Sums of squares for the gap of a 5-state chain with a matrix-product ground state

On an infinite chain with the states |0⟩, |1⟩, |2⟩, |3⟩, |4⟩, Ω has amplitudes ⋯A(s₁)A(s₂)⋯, where
A(0) = [[0,0,1], [2,0,0], [0,−2,0]]
A(1) = [[0,2,0], [0,0,1], [2,0,0]]
A(2) = [[2,0,0], [0,−1,0], [0,0,1]]
A(3) = [[0,2,0], [0,0,0], [1,0,0]]
A(4) = [[1,0,0], [0,2,0], [0,0,2]]
In H = Σhᵢ, each h projects 2 adjacent sites on the kernel of their density matrix in Ω. Bound the bulk gap Δ.

All bounds are rounded outwards (lower ones down, upper ones up). The percentage width comes from the printed bounds.

The entries of A(s₁)A(s₂) give the 2-site states that occur in Ω:
(1,1): 2|01⟩ + |03⟩ + 4|10⟩ + 4|22⟩ + 2|24⟩ + 4|30⟩ + 2|42⟩ + |44⟩
(1,2): −2|00⟩ − 2|12⟩ + 4|14⟩ + 4|21⟩ + 4|23⟩ − 2|32⟩ + 4|34⟩ + 2|41⟩ + 2|43⟩
(1,3): |02⟩ + 2|04⟩ + 2|11⟩ + 2|20⟩ + 2|31⟩ + |40⟩
(2,1): 4|02⟩ + 2|04⟩ + 2|11⟩ + |13⟩ − 2|20⟩ + 4|40⟩
(2,2): 4|01⟩ + 4|03⟩ − 2|10⟩ + |22⟩ − 2|24⟩ − 2|42⟩ + 4|44⟩
(2,3): 2|00⟩ + |12⟩ + 2|14⟩ − |21⟩ + 2|41⟩
(3,1): −4|00⟩ + 4|12⟩ + 2|14⟩ + 2|21⟩ + |23⟩ + 2|32⟩ + |34⟩ + 4|41⟩ + 2|43⟩
(3,2): 2|02⟩ − 4|04⟩ + 4|11⟩ + 4|13⟩ − 2|20⟩ + 2|31⟩ + 2|33⟩ − 4|40⟩
(3,3): −2|01⟩ + 2|10⟩ + |22⟩ + 2|24⟩ + |30⟩ + 2|42⟩ + 4|44⟩
They span 9 of 25 dimensions. Products of length 2 span all 3×3 matrices and 3 sites have exactly 9 zero-energy states. So on any longer stretch those differ only by their end indices, and Ω is the infinite chain's only one. The range of h, split into the parts P that it does not mix, is the orthogonal complement, spanned by these vectors:
P₁: |23⟩ − |34⟩; |14⟩ + |32⟩ − |41⟩; |00⟩ + |12⟩ + |21⟩ − |41⟩ + |43⟩; |12⟩ − |21⟩ + |23⟩ + |34⟩ − |41⟩; |12⟩ + |21⟩ − |32⟩ − 2|43⟩; |00⟩ − |12⟩ − |14⟩ + |21⟩ + |23⟩ + 3|32⟩ + |34⟩ + |41⟩ − 2|43⟩
P₂: |24⟩ − |42⟩; |01⟩ + |10⟩ + |24⟩ − 2|30⟩; 2|01⟩ − 3|03⟩ − |10⟩ + |24⟩ + |44⟩; 2|01⟩ − |10⟩ − 2|22⟩ + 2|24⟩ + 2|42⟩; |01⟩ − |03⟩ + 3|10⟩ − 4|22⟩ − |24⟩ + 2|30⟩ − 2|42⟩ + |44⟩
P₃: |02⟩ + |04⟩ − |11⟩ + |33⟩ − |40⟩; |11⟩ + |20⟩ − 2|31⟩ + |33⟩; |02⟩ + |11⟩ − 2|13⟩ − |31⟩ − |40⟩; |02⟩ − 2|04⟩ − |11⟩ + |20⟩ + |31⟩ − |33⟩ + |40⟩; 2|13⟩ + |20⟩ − |31⟩ − 2|33⟩

The transfer map E(X) = ΣA(s)XA(s)ᵀ is [[5,8,1], [4,5,1], [5,4,5]] on X₁₁,X₂₂,X₃₃ and [[0,2,2], [−4,3,2], [6,−2,4]] on X₁₂,X₂₃,X₃₁ (likewise transposed). From (x − 6)²(x − 12)(x² − x + 6)²(x² − 3x − 2) = 0 its top eigenvalue is λ = 12, with left eigenvector L = diag(3, 4, 1) and right R = diag(15, 11, 17). The next in modulus is 6, so the correlation length is 1.44.

One site has density matrix [[335,0,0,0,0], [0,260,0,162,0], [0,0,241,0,36], [0,162,0,147,0], [0,0,36,0,289]]/1272. A single mode Σₓe^(ikx)(Oₓ − ⟨O⟩)Ω is orthogonal to Ω, so Δ is at most its energy f/S, where f and S are the Fourier sums over all x of ⟨O₀†HOₓ⟩ and of the connected Cₓ = ⟨O₀†Oₓ⟩. Cₓ and S come from unrounded values. The 9 best distinct bounds from the |s⟩⟨t|, with k the best multiple of π/2 or π/3 for each O:
O | ⟨O⟩ | C₀, C₁, C₂ | f | k | S | Δ ≤
|0⟩⟨1| | 0 | 65/318, −5/1272, −4/477 | 0.1803 − 0.06304 cos k | 0 | 620/3657 | 0.692
|0⟩⟨3| | 0 | 49/424, 5/424, 17/45792 | 0.1060 − 0.02752 cos k | 0 | 0.1386 | 0.567
|0⟩⟨4| | 0 | 289/1272, 379/7632, 0.00889 | 0.1991 + 0.004639 cos k | 0 | 0.3677 | 0.555
|1⟩⟨0| | 0 | 335/1272, −5/1272, −4/477 | 0.2505 − 0.08909 cos k | 0 | 0.2285 | 0.707
|1⟩⟨4| | 0 | 289/1272, 41/954, 5/477 | 0.233 − 0.0103 cos k | 0 | 0.359 | 0.621
|4⟩⟨0| | 0 | 335/1272, 379/7632, 0.00889 | 0.2612 − 0.01833 cos k | 0 | 0.4039 | 0.602
|4⟩⟨1| | 0 | 65/318, 41/954, 5/477 | 0.1923 − 0.02402 cos k | 0 | 0.3360 | 0.501
|4⟩⟨3| | 0 | 49/424, 49/2544, 23/5088 | 0.1135 − 0.008752 cos k | 0 | 0.1744 | 0.601
|4⟩⟨4| | 0.227 | 0.176, 0.0153, −0.000209 | 0.1974 − 0.06979 cos k | 0 | 0.2061 | 0.620
Optimizing a plane wave of one tensor B that replaces the A's on 1, 2, 3 sites (36, 180, 900 parameters, 6 s) gives Δ ≤ 0.117, 0.0958, 0.0925 at k = 0.

Lower bounds. Let εₘ be the least nonzero level of m consecutive terms with open ends. Terms more than 1 apart commute, so their products are ≥ 0, and ‖h‖ ≤ 1. Squaring the block and adding its translates, as Knabe did, then gives Δ ≥ (mεₘ − 1)/(m − 1), which no length below makes positive. More flexibly, a semidefinite program makes Σᵢⱼhᵢhⱼ/(m − |i − j|) − γΣhᵢ/m + Y⊗1 − 1⊗Y ≥ 0 on the block, where Y acts on the excited states of m − 1 terms, within each class of strings that they connect. Over all translates Y cancels and only distant products are missing, so H² ≥ γH and Δ ≥ γ.
m | largest matrix | εₘ ≥ | unknowns in Y | γ | seconds
2 | 42 | 0.0683 | 51 | fails (≈ −0.49) | 0.07
3 | 209 | 0.0749 | 2301 | 0.0363 | 6

What mattered at m = 3. Each version of that inequality is limited by a worst block state (uncertified), whose products at distance 0, 1, … add up to about the best γ, in units of its energy. With Y = 0 it has 21, 54, 25% of its energy on successive terms, whereas Y forces equal shares.
version | % of its energy in the leading parts of h | products by distance | γ
Y = 0 | P₁: 37, P₃: 34, P₂: 29 | 1.000, −1.409, 0.081 | none
no products beyond distance 1 | P₂: 42, P₁: 32, P₃: 26 | 1.000, −1.233 | none
full | P₂: 36, P₁: 33, P₃: 31 | 1.0000, −1.0480, 0.0844 | 0.0363
The best trial state puts 31, 44, 25% of its energy in P₁, P₂, P₃.

So 0.0363 ≤ Δ ≤ 0.0925, a width of 61% of the upper bound. A ring of 6 sites has gap 0.0914 (uncertified).